When do the charges 5 and −6 bind the state (1,1,1)?

An electron in ℝ³ has H = −½Δ − 5/r_A + 6/r_B in atomic units, with A and B fixed R apart. In ξ = (r_A+r_B)/R and η = (r_B−r_A)/R, that state has axial angular momentum m = 1, one node in ξ and one node in η. We enclose the critical distance R* beyond which its energy E is negative.

Bounds are rounded outwards (lower ones down, upper ones up). Gaps and percentages come from the printed bounds, and the last table's shares are rounded down.

Far apart it is A's n = 4 parabolic state with n₁ = 1 and n₂ = 1, and E ≈ −25/32 + 6/R, whose first two terms cancel at R = 7.68. By scaling, a level once bound stays so as R grows. At zero energy, 2r_Ar_B·H splits into X = −∂(ξ²−1)∂ + 1/(ξ²−1) + Rξ and Y = −∂(1−η²)∂ + 1/(1−η²) − 11Rη. The state is bound exactly when X's second eigenvalue α and Y's second β have α + β < 0.
Put κ² = 2R and x = κ(ξ−1). Expand in Laguerre functions, f = √x e^(−x/2) Σ cₖLₖ⁽¹⁾(x), whose squared norms go as the binomials C(k+1,1). X is the diagonal κ(2k+2) + κ²/2 + ¼, plus D†D with D = x d/dx + ½, minus 0.5κ/(x+2κ). D†D is a sum of squares, Σ ¼C(k+1,1)[k·cₖ₋₁ − (k+2)cₖ₊₁]². The last term is −1/4 plus more squares, since f²x/(x+2κ) is the minimum of (f−d)² + xd²/(2κ) over a second series d with coefficients dₖ. On series Σ (2l+1)uₗPₗ⁽¹⁾(η) of associated Legendre functions, Y has the form Σ C(l+1,2)[(2l+1)(l²+l−11R)uₗ² + 11R(l+2)(uₗ−uₗ₊₁)²]. Dropping squares lowers every eigenvalue, setting coefficients to zero raises it, and the negative pivots of Gaussian elimination count a form's negative eigenvalues. Forms are shown rounded, but their pivots come from the exact ones.

Take κ = 3.4, so R = 5.78, and drop the squares that reach k ≥ 4 or l ≥ 10. X − 21 leaves a tail ≥ 18.7 and
−8.42c₀² − 3.24c₁² + 15.54c₂² + 47.92c₃² + 0.25(2c₁)² + 0.5(c₀ − 3c₂)² + 0.75(2c₁ − 4c₃)² + 0.25(c₀ − d₀)² + 0.5(c₁ − d₁)² + 0.75(c₂ − d₂)² + (c₃ − d₃)² + 0.07353(d₀ − d₁)² + 0.2206(d₁ − d₂)² + 0.4412(d₂ − d₃)²,
with the pivots 0.324 (d₀), −7.86 (c₀), 0.778 (d₁), 0.939 (c₁), 1.33 (d₂), 20.7 (c₂), 1.29 (d₃), 20.6 (c₃), so α ≥ 21. Y + 21 leaves a tail ≥ 67.4 and this matrix:
l | diagonal | to l+1 | pivot
1 | 69 | −190.7 | 69.0
2 | 405 | −763.0 | −122
3 | 1386 | −1907 | 6147
4 | 3690 | −3815 | 3098
5 | 8415 | −6676 | 3718
6 | 17199 | −10681 | 5211
7 | 32340 | −16022 | 10446
8 | 56916 | −22889 | 32341
9 | 63433 | – | 47234
With one negative pivot, β ≥ −21, so R* ≥ 5.78.

Take κ = 3.5, so R = 6.125, and zero the coefficients with k ≥ 4 or l ≥ 10. X − 22.5 leaves the form
−9.375c₀² − 4.75c₁² + 13.88c₂² + 46.5c₃² + 0.25(2c₁)² + 0.5(c₀ − 3c₂)² + 0.75(2c₁ − 4c₃)² + (3c₂)² + 1.25(4c₃)² + 0.25(c₀ − d₀)² + 0.5(c₁ − d₁)² + 0.75(c₂ − d₂)² + (c₃ − d₃)² + 0.07143(d₀ − d₁)² + 0.2143(d₁ − d₂)² + 0.4286(d₂ − d₃)² + 0.7143d₃²,
with the pivots 0.321 (d₀), −8.82 (c₀), 0.770 (d₁), −0.575 (c₁), 1.37 (d₂), 28.0 (c₂), 2.01 (d₃), 140 (c₃), so α < 22.5. Y + 22.5 leaves this matrix:
l | diagonal | to l+1 | pivot
1 | 73.5 | −202.1 | 73.5
2 | 427.5 | −808.5 | −128
3 | 1449 | −2021 | 6542
4 | 3825 | −4043 | 3201
5 | 8663 | −7074 | 3557
6 | 17609 | −11319 | 3537
7 | 32970 | −16979 | −3257
8 | 57834 | −24255 | 146353
9 | 96188 | – | 92168
With 2 negative pivots, β < −22.5, so R* < 6.125.

With R tuned, longer cuts close in on R*:
Laguerre terms | Legendre terms | R* ≥ | R* < | gap/R* | time
3 | 3 | 3.04 | none | – | 20 ms
3 | 5 | 4.38 | 7.65 | 55% | 20 ms
3 | 7 | 5.43 | 6.04 | 10% | 20 ms
4 | 9 | 5.903 | 5.924 | 0.35% | 20 ms
6 | 11 | 5.91968 | 5.92041 | 0.012% | 40 ms
9 | 11 | 5.920242 | 5.920294 | 0.00088% | 50 ms
13 | 13 | 5.92028501 | 5.92028524 | 3.9×10⁻⁶% | 70 ms
The estimate 7.68 was 30% too large.

Past 5.92, separation at E < 0 encloses the energy:
R | E | share of −25/32, at least | large-R series
6.5 | [−0.0342, −0.0341] | 4.3% | 0.142
7.7 | [−0.108, −0.107] | 13% | −0.00203
9.5 | [−0.205, −0.204] | 26% | −0.150
12 | [−0.308, −0.307] | 39% | −0.281
18 | [−0.456, −0.455] | 58% | −0.448
30 | [−0.583, −0.582] | 74% | −0.581